An image state outside a dielectric

The image charge is 0.25, and its plane lies β = 8 behind the wall, so v = 0.0625/(z + 8). In atomic units H = −½ d²/dz² + V on the continuum z > 0, with a hard wall at 0 and V = −v. Enclose E, the lowest level.

Bounds are rounded outwards (lower ones down, upper ones up), and coefficients so as to lower each tangent and raise the parabola. Gaps and percentages come from the printed numbers.

Near 0, v ≈ 0.007813 − (1/1024)z, and far out v ≈ 0.0625/z − 0.5/z². Since V ≥ −0.0625/z, the Coulomb level with no nodes, n = 1, gives E ≥ −0.0625²/(2·1²) = −1/512. V is convex in 1/z, so it lies above its tangent at z = 27, −0.000409 − 0.0372/z. Hence E ≥ −0.000409 − 0.0372²/(2·1²) ≥ −0.001101. V is concave in z², so it lies below the parabola −0.001567 + 0.0000001963z² that touches at z = 49. Its frequency is ω = √0.0000003926, so E ≤ −0.001567 + 1.5ω ≤ −0.000627.

The positive function ψ = z (z + 9.5)^(0.4085) exp(−0.04344z) has
  Hψ/ψ = V − 0.0009435168 + 0.00044/z + 0.06074524/(z + 9.5) + 0.120813875/(z + 9.5)².
Interval arithmetic shows that this exceeds −0.000962 everywhere, so by Barta's theorem E does too.
Some values, each from the unrounded v:
z | z·v | V | tangent | parabola | Hψ/ψ
1 | 0.00694 | −0.00694 | −0.0376 | −0.00157 | −5.67e-4
4 | 0.0208 | −0.00521 | −0.00971 | −0.00156 | −8.79e-4
10 | 0.0347 | −0.00347 | −0.00413 | −0.00155 | −9.39e-4
20 | 0.0446 | −0.00223 | −0.00227 | −0.00149 | −9.56e-4
30 | 0.0493 | −0.00164 | −0.00165 | −0.00139 | −9.58e-4
40 | 0.0521 | −0.00130 | −0.00134 | −0.00125 | −9.58e-4
60 | 0.0551 | −9.19e-4 | −0.00103 | −8.60e-4 | −9.56e-4
100 | 0.0579 | −5.79e-4 | −7.81e-4 | 3.96e-4 | −9.53e-4
200 | 0.0601 | −3.00e-4 | −5.95e-4 | 0.00629 | −9.49e-4

Temple's E ≥ ⟨H⟩ − variance/(ρ − ⟨H⟩) needs a floor ρ under all but one level. The tangent at z = 77, with n = 2, gives −0.0000693 − 0.05129²/(2·2²) ≥ −0.0003982. That is used as ρ. The trial φ = z (1 + 0.056z)exp(−0.056z) has Hφ = z (0.004704 − 0.000087808z)exp(−0.056z) + Vφ, so ⟨H⟩ ≈ 0.0006720 − 0.0016203 = −0.0009483, the first term being kinetic, with variance 1.20e-8. Subtracting 1.20e-8/5.50e-4 gives E ≥ −0.000971.

Lehmann's and Ritz's bounds from z (1 + αz)exp(−αz), with a geometric sequence of α chosen afresh in each row. The moments (uncertified) are Ritz's, and the variance is that of the mixture with the highest Temple bound. Gaps are relative to the binding at the best upper bound.
functions | first α | ratio | ⟨z⟩ | ⟨v⟩ | variance | lower | upper | gap/binding | seconds, given the α
1 | 0.056 | – | 38.3 | 0.00162 | 1.2e-8 | −0.000971 | −0.000948 | 0.024 | 0.01
2 | 0.046 | 2 | 42.8 | 0.00152 | 1.0e-9 | −0.0009563 | −0.0009546 | 0.0018 | 0.01
3 | 0.046 | 1.5 | 42.0 | 0.00153 | 4.6e-10 | −0.00095578 | −0.00095516 | 6.5e-4 | 0.01
5 | 0.03 | 1.5 | 41.9 | 0.00154 | 1.2e-11 | −0.000955222 | −0.000955199 | 2.4e-5 | 0.02
8 | 0.04 | 1.3 | 41.9 | 0.00154 | 2.2e-13 | −0.00095520107 | −0.00095520086 | 2.2e-7 | 0.03

So −0.00095520107 ≤ E ≤ −0.00095520086. Half of the variance comes from z < 23 with one function, and from z < 170 with 8. Relative to the binding energy, the earlier lower bounds fall short of the best upper one by 104% (Coulomb), 15% (tangent) and 0.71% (Barta). The state is bound by about 26.0 meV, 2.2 nm above the wall on average.

Some low levels:
level | tangent | parabola | lower | upper
1 | −0.001101 | −0.000627 | −0.00095521 | −0.00095520
2 | −0.0003982 | −0.0001476 | −0.00032875 | −0.00032872
The first two levels' upper bounds give binding energies in the ratio 2.9, against 4 for 1/z. Two more cases were skipped as too weakly bound.